Freezing one spin at a time: a lower bound for a C₁₂H₁₂ non-Kekulé diradical with one pentagon in the Hubbard model

The molecule is C₁₂H₁₂, with the SMILES [CH2]C(=C)C1=CC(=C)C(C([CH2])=C)=C1. Its 12 carbons, numbered in that order, have one π orbital each, and the 12 bonds are 1–2–3, 4–5–6–7, 8–9–10, 2–4, 4–12, 6–8, 8–12 and 9–11. The Hamiltonian is H = −t Σ hᵢⱼ + U Σ nᵢ↑nᵢ↓, where hᵢⱼ = Σσ (c†ᵢσ cⱼσ + h.c.) hops along a bond. Here t = 1 and U = 4, so energies are in units of t.

We bound E₀, the lowest energy of this finite lattice model with 12 π electrons, from below using only 12×12 matrices.

Bounds are rounded outwards (lower ones down, upper ones up), unless marked “about”. Gaps and percentages come from the printed numbers.

The Hückel levels are −2.372, −1.812, −1.414, −0.859, −0.487, 0 (twice), 0.232, 1.081, 1.414, 2.071 and 2.146, so 12 free electrons leave an open shell, with two in the two orbitals at 0. Minimizing the one-body part and the interaction separately gives about −13.89. From above, the best determinant found, with Sᶻ = 1, gives −5.197 and a Lanczos vector of spin 1 over 853,776 determinants gives E₀ ≤ −6.383, a correlation energy of 1.186.

Every multiplet has a state with six electrons of each spin. Write H = H↑ + H↓, where H↑ has the up spins' one-body terms and half of the interaction. The down electrons don't move in H↑ (a Falicov–Kimball model), so its minimum is found by freezing them on six atoms, raising those by 2, and filling the lowest six levels. H↓ has the same minimum. There are 924 patterns, in 490 symmetry classes, and all were bounded in interval arithmetic in 0.04 s. These are the lowest eight and the highest two. A bond is cut if just one of its ends holds a frozen electron.

frozen on | equivalent patterns | bonds cut | moving electrons there | energy ≥
{2, 5, 7, 8, 10, 11} | 1 | 11 | 0.99 | −3.7118
{1, 3, 5, 7, 9, 12} | 1 | 10 | 1.04 | −3.6593
{2, 4, 7, 8, 10, 11} | 1 | 10 | 1.05 | −3.6506
{1, 3, 4, 6, 9, 12} | 1 | 11 | 0.94 | −3.6426
{2, 5, 7, 10, 11, 12} | 1 | 10 | 1.05 | −3.6408
{1, 3, 4, 7, 8, 9} | 1 | 10 | 1.05 | −3.6387
{2, 4, 6, 8, 10, 11} | 1 | 10 | 1.00 | −3.5880
{1, 3, 4, 6, 8, 9} | 1 | 10 | 1.01 | −3.5665
{4, 8, 9, 10, 11, 12} | 1 | 3 | 1.54 | −2.5610
{4, 5, 6, 7, 8, 12} | 1 | 2 | 1.58 | −2.4945

With {2, 5, 7, 8, 10, 11} frozen, the filled levels are −1.730, −1.094, −0.732, −0.556, 0 and 0.400, and the next is 2.000. No pattern cuts more than its 11 bonds. Before rounding, the filled levels add up to the table's first energy, so E₀ ≥ 2×(−3.7118) = −7.4236. That closes 86% of the distance from −13.89 to the upper bound and leaves 88% of the correlation energy.

Nothing yet makes the frozen and the moving electrons share one density, as the two spins do at Sᶻ = 0 in any multiplet. Adding Σ wᵢ(nᵢ↑ − nᵢ↓) to H↑ and subtracting it from H↓ leaves H unchanged, and keeps the halves mirror images. A moving electron now pays wᵢ and a frozen one −wᵢ. The table gives mean densities per spin and atom for the pattern above, each rounded on its own, and tuned values of w, with w₁ = 0.

equivalent atoms | frozen | moving | trial state | w
1, 3 | 0 | 0.91 | 0.50 | 0
2 | 1 | 0.24 | 0.50 | −0.03
4 | 0 | 0.80 | 0.50 | 0.03
5 | 1 | 0.21 | 0.51 | 0.08
6 | 0 | 0.77 | 0.49 | −0.07
7 | 1 | 0.10 | 0.49 | −0.17
8 | 1 | 0.25 | 0.51 | 0.05
9 | 0 | 0.77 | 0.50 | 0.05
10, 11 | 1 | 0.10 | 0.50 | 0.02
12 | 0 | 0.85 | 0.50 | 0

lowest patterns now | bonds cut | filled levels' sum ≥ | Σw over the pattern | energy ≥
{1, 3, 5, 6, 9, 12} | 10 | −3.6230 | 0.06 | −3.6830
{1, 3, 4, 6, 9, 12} | 11 | −3.6725 | 0.01 | −3.6825
{1, 3, 4, 6, 8, 9} | 10 | −3.6213 | 0.06 | −3.6813
{1, 3, 4, 5, 8, 9} | 9 | −3.4679 | 0.21 | −3.6779
{2, 5, 8, 10, 11, 12} | 10 | −3.5346 | 0.14 | −3.6746
{1, 3, 4, 8, 10, 11} | 10 | −3.5545 | 0.12 | −3.6745

So E₀ ≥ 2×(−3.6830) = −7.3660, and the gap shrinks by 6%, to 83% of the correlation energy. For other U and electron numbers N the same steps give:

U | N | a lowest pattern at w = 0 | bonds cut | E₀ ≥ | with tuned w | E₀ ≤ (determinant)
−4 | 12 | {1, 3, 4, 6, 9, 12} | 11 | −31.424 | −31.346 | −29.185
0.5 | 12 | {2, 4, 7, 8, 10, 11} | 10 | −12.747 | −12.688 | −12.505
2 | 12 | {2, 5, 7, 8, 10, 11} | 11 | −9.937 | −9.823 | −8.609
8 | 12 | {2, 5, 7, 8, 10, 11} | 11 | −4.728 | −4.725 | −2.714
16 | 12 | {2, 5, 7, 8, 10, 11} | 11 | −2.626 | −2.624 | −1.370
4 | 10 | {1, 3, 7, 10, 11} | 5 | −10.518 | −9.157 | −6.979
4 | 14 | {2, 4, 5, 6, 7, 9, 12} | 7 | −2.230 | −1.233 | 0.828